Weighted Anderson clusters for the spin-1 Heisenberg chain with biquadratic exchange

Each site n ∈ ℤ has a spin Sₙ of length 1 (ħ = 1), and

H = Σₙ [Sₙ·Sₙ₊₁ + (Sₙ·Sₙ₊₁)²].

Bound the ground-state energy per site, e, by sharing each coupling among its copies in a finite cluster, equally and then optimally.

Gaps come from the printed, rounded bounds.

If the translates of K add up to H, then e is at least K's lowest level. All bounds are verified and rounded outwards. On S₁S₂, equal shares give

K = S₁·S₂ + (S₁·S₂)².

The sectors of K begin at 2 for total spin 0 (1 multiplet), 0 for 1 (1) and 2 for 2 (1). So e ≥ 0.

On S₁…S₄, equal shares give

K = (1/3) [S₁·S₂ + S₂·S₃ + S₃·S₄ + (S₁·S₂)² + (S₂·S₃)² + (S₃·S₄)²].

The sectors of K begin at 0.423 for total spin 0 (3 multiplets), (2 − √2)/3 ≈ 0.195 for 1 (6), 0.423 for 2 (6), 0.862 for 3 (3) and 2 for 4 (1). So e ≥ 0.195.

The lowest multiplet has ⟨S₁·S₂⟩ = −0.89, ⟨S₂·S₃⟩ = −0.78 and ⟨S₃·S₄⟩ = −0.89; ⟨(S₁·S₂)²⟩ = 1.037, ⟨(S₂·S₃)²⟩ = 1.073 and ⟨(S₃·S₄)²⟩ = 1.037. To first order, moving part of a positive coupling to a copy with a higher mean raises the level. Optimizing and rounding gives

K = 0.3 S₁·S₂ + 0.4 S₂·S₃ + 0.3 S₃·S₄ + 0.3 (S₁·S₂)² + 0.4 (S₂·S₃)² + 0.3 (S₃·S₄)².

The sectors of K begin at 0.471 for total spin 0, 0.2 for 1, 0.471 for 2, 0.8 for 3 and 2 for 4. So e ≥ 0.2.

Matrix-product states of bond dimension χ give e ≤ 0.437 (χ = 2), 0.333 (χ = 4), 0.307 (χ = 8), 0.300 (χ = 16) and 0.298 (χ = 32 to 48). The table has each cluster's lower bound with equal shares, that level's total spin, and the bound with optimized shares. A gap is the distance to 0.298 as a fraction of that bound's depth below the infinite-temperature energy of 4/3.

cluster | states | equal shares | total spin | gap | optimized | gap | time
S₁S₂ | 9 | 0 | 1 | 29% | 0 | 29% | 0.01 s
S₁S₂S₃ | 27 | 0 | 0 | 29% | 0 | 29% | 0.01 s
S₁…S₄ | 81 | 0.195 | 1 | 9.9% | 0.2 | 9.5% | 0.01 s
S₁…S₅ | 243 | 0.205 | 1 | 9.0% | 0.232 | 6.4% | 0.03 s
S₁…S₆ | 729 | 0.186 | 0 | 11% | 0.232 | 6.4% | 0.2 s
S₁…S₇ | 2187 | 0.234 | 1 | 6.2% | 0.260 | 3.7% | 0.4 s
S₁…S₈ | 6561 | 0.239 | 1 | 5.7% | 0.268 | 2.9% | 0.8 s
S₁…S₉ | 19683 | 0.229 | 0 | 6.7% | 0.268 | 2.9% | 8 s

So 0.268 ≤ e ≤ 0.298. The lower bound comes from the row S₁…S₈, whose shares are listed below. On S₁…S₇ optimizing gains 0.026. With the rest kept equal, reweighting Sₙ·Sₙ₊₁ alone recovers 64% of the unrounded gain; (Sₙ·Sₙ₊₁)² alone, 18% (separate gains need not add up).

On S₁…S₈, the rounded shares below, listed from left to right, prove e ≥ 0.268. At the optimum, some state of the lowest level gives all copies of a term one mean. The means are uncertified.

term | copies' means at equal shares | new shares | common mean at the optimum | trial state
Sₙ·Sₙ₊₁ | −0.95, −0.80, −0.70, −0.84, −0.70, −0.80, −0.95 | 0.05, 0.13, 0.21, 0.22, 0.21, 0.13, 0.05 | −0.798 | −0.777
(Sₙ·Sₙ₊₁)² | 1.02, 1.07, 1.10, 1.05, 1.10, 1.07, 1.02 | 0.05, 0.13, 0.21, 0.22, 0.21, 0.13, 0.05 | 1.067 | 1.074

Periodic rings have the uncertified energies per site 0.3242 for 8 sites (above [0.268, 0.298]), 0.2690 for 9 (inside) and 0.3237 for 10 (above).

With coupling J on (Sₙ·Sₙ₊₁)², the cluster S₁…S₄ has these rounded best shares. The upper bounds use χ ≤ 16.

J | equal-share bound | shares of Sₙ·Sₙ₊₁ | (Sₙ·Sₙ₊₁)² | e ≥ | e ≤
0.25 | −0.867 | 0.25, 0.5, 0.25 | 0.0625, 0.125, 0.0625 | −0.863 | −0.838
0.5 | −0.387 | 0.28, 0.44, 0.28 | 0.15, 0.2, 0.15 | −0.386 | −0.355
1.5 | 0.709 | 0.3, 0.4, 0.3 | 0.4, 0.7, 0.4 | 0.713 | 0.822
2 | 1.214 | 0.3, 0.4, 0.3 | 0.6, 0.8, 0.6 | 1.219 | 1.331